Exactly solvable pieces for the spin-3/2 Heisenberg model on a 1/4-depleted body-centred cubic lattice, J = (1, 1/4)

Spins 3/2 sit on an infinite body-centred cubic lattice with 1/4 of its sites removed. Its 3D cell has six sites (A1, A2, B1, B2, C1, C2), and B1(1,0,0) is B1 shifted by (1,0,0) cells. Each cell's 16 bonds form two symmetry classes:
class 1, J₁ = 1: A1–B1, A1–B1(1,0,0), A1–B2, A1–B2(−1,0,0), A2–B1(0,0,1), A2–B1(1,0,1), A2–B2(0,1,1), A2–B2(−1,1,1) (making sheets)
class 2, J₂ = 1/4: A1–C1, A1–C1(1,0,0), A1–C2, A1–C2(−1,0,0), A2–C1, A2–C1(1,0,0), A2–C2, A2–C2(−1,0,0) (making one-dimensional strands)
H = Σ J Sᵢ·Sⱼ counts each bond once, with ħ = 1. Bound the ground-state energy per site, e.

Decimal bounds are rounded outwards (lower ones down, upper ones up). Gaps and percentages come from the printed numbers.

Let cₖ be the mean of ⟨S·S⟩ over class k. The classes have 4/3 and 4/3 bonds per site, so e = (4/3)c₁ + (1/3)c₂. An operator inequality on a small piece, averaged over its symmetry copies, constrains c₁ and c₂ in any state. Minimizing e under such constraints gives a lower bound. A piece's sites are numbered as listed, and a sum of spins shares its letter with its quantum number.

Single bonds allow −15/4 ≤ c₁, c₂ ≤ 9/4, so e ≥ −25/4, with the optimum c = (−15/4, −15/4).

Stars.
(a) On the four-arm star {A1, B1, B2, B1(1,0,0), B2(−1,0,0)}, K = S₂+S₃+S₄+S₅ and T = S₁+K give S₁·K = (1/2)T(T+1) − (1/2)K(K+1) − 15/8, with minimum −21/2 at (K, T) = (6, 9/2) (next −9 at (5, 7/2), then −15/2 at (4, 5/2)). Its four bonds of class 1 give 4c₁ ≥ −21/2, which the last optimum's −15 violates.
(b) On the eight-arm star {A1, B1, B2, C1, C2, B1(1,0,0), B2(−1,0,0), C1(1,0,0), C2(−1,0,0)}, K = S₂+…+S₉ and T = S₁+K give S₁·K = (1/2)T(T+1) − (1/2)K(K+1) − 15/8, with minimum −39/2 at (K, T) = (12, 21/2) (next −18 at (11, 19/2), then −33/2 at (10, 17/2)). Its bonds 1–2, 1–3, 1–6, 1–7 (class 1) and 1–4, 1–5, 1–8, 1–9 (class 2) give 4c₁ + 4c₂ ≥ −39/2, which the last optimum's −30 violates.
By (a) and (b), e = (1/4)(4c₁) + (1/12)(4c₁ + 4c₂) ≥ −21/8 − 13/8 = −17/4, now at c = (−21/8, −9/4).

Complete multipartite pieces.
(c) On the square {A1, A1(1,0,0), B2, B1(1,0,0)} (opposite corners first), K = S₁+S₂, L = S₃+S₄ and T = K+L give K·L = (1/2)T(T+1) − (1/2)L(L+1) − (1/2)K(K+1), with minimum −12 at (K, L, T) = (3, 3, 0) (next −11 at (3, 3, 1)). Its four bonds of class 1 give 4c₁ ≥ −12, which the last optimum's −21/2 satisfies.
They gain nothing, as c = (−21/8, −9/4) still satisfies all 5 inequalities kept for these pieces. The others aren't listed here.

Trial states give upper bounds.
Put B1, B2, C1 and C2 down and A1 and A2 up in every cell. Then 8 of 8 and 8 of 8 bonds are antiparallel, so c = (−9/4, −9/4) and e ≤ −15/4 = −3.75.
On each antiparallel bond of class 1, with i up and j down, now apply exp(−2iθ SˣᵢSʸⱼ), and write s = sin θ, u = cos θ. These gates commute, and a partner of spin S shortens a site's mean spin by u^(2S). Summing 2S over a site's partners gives m = 12 (A1, A2, B1, B2) and 0 (C1, C2). With g = uᵐ⁻¹, a gated bond's ⟨S·S⟩ is multiplied by gᵢgⱼ + s(gᵢ + gⱼ), and any other's by u^(2S) for each partner that its ends don't share:
  c₁ = −(9/4)u²² − (9/2)su¹¹
  c₂ = −(9/4)u¹²
At s = 0.08, c ≈ (−2.4441, −2.1650) and e ≤ −3.9804.

Each row keeps the pieces above it, except in the last column. Gaps run from the exact fractions above to the −3.9804 of the gated state, relative to its magnitude.
pieces added | inequalities kept for these pieces (the strongest for each left side) | e ≥ | gap | e ≥ from these and single bonds
single bonds | 4 | −6.2500 | 57% | −6.2500
stars | 7 | −4.2500 | 6.8% | −4.2500
complete multipartite pieces | 5 | −4.2500 | 6.8% | −4.7500
The last column also rests on:
  4c₁ + 2c₂ ≥ −33/2, from equal weights on the complete bipartite graph of 2 + 3 sites {A1, A1(1,0,0), B2, C2, B1(1,0,0)}
  for complete multipartite pieces, e = (1/6)(4c₁) + (1/6)(4c₁ + 2c₂) ≥ −2 − 11/4 = −19/4
Of the inequalities kept in all rows together, eight aren't printed above, as no bound in the table needs them.

So −4.2500 ≤ e ≤ −3.9804. The gated state leaves slack 0.7236 in (a) and 1.0636 in (b). Multiplied by 1/4 and 1/12, that is 67% and 33% of the gap of 0.2696. With e ≤ −3.9804, single bonds and the lettered inequalities force −2.625 ≤ c₁ ≤ −2.355; −2.520 ≤ c₂ ≤ −1.441. Separable pairs have c₁ ≥ −9/4, so there are entangled bonds in class 1.

Varying J₂ alone also uses:
  4c₂ ≥ −21/2, from equal weights on the four-arm star {A1, C1, C2, C1(1,0,0), C2(−1,0,0)}
The bound is then a broken line:
J₂ | optimal c | e ≥
0 to 1 | (−21/8, −9/4) | −7/2 − 3J₂
1 to 2 | (−9/4, −21/8) | −3 − (7/2)J₂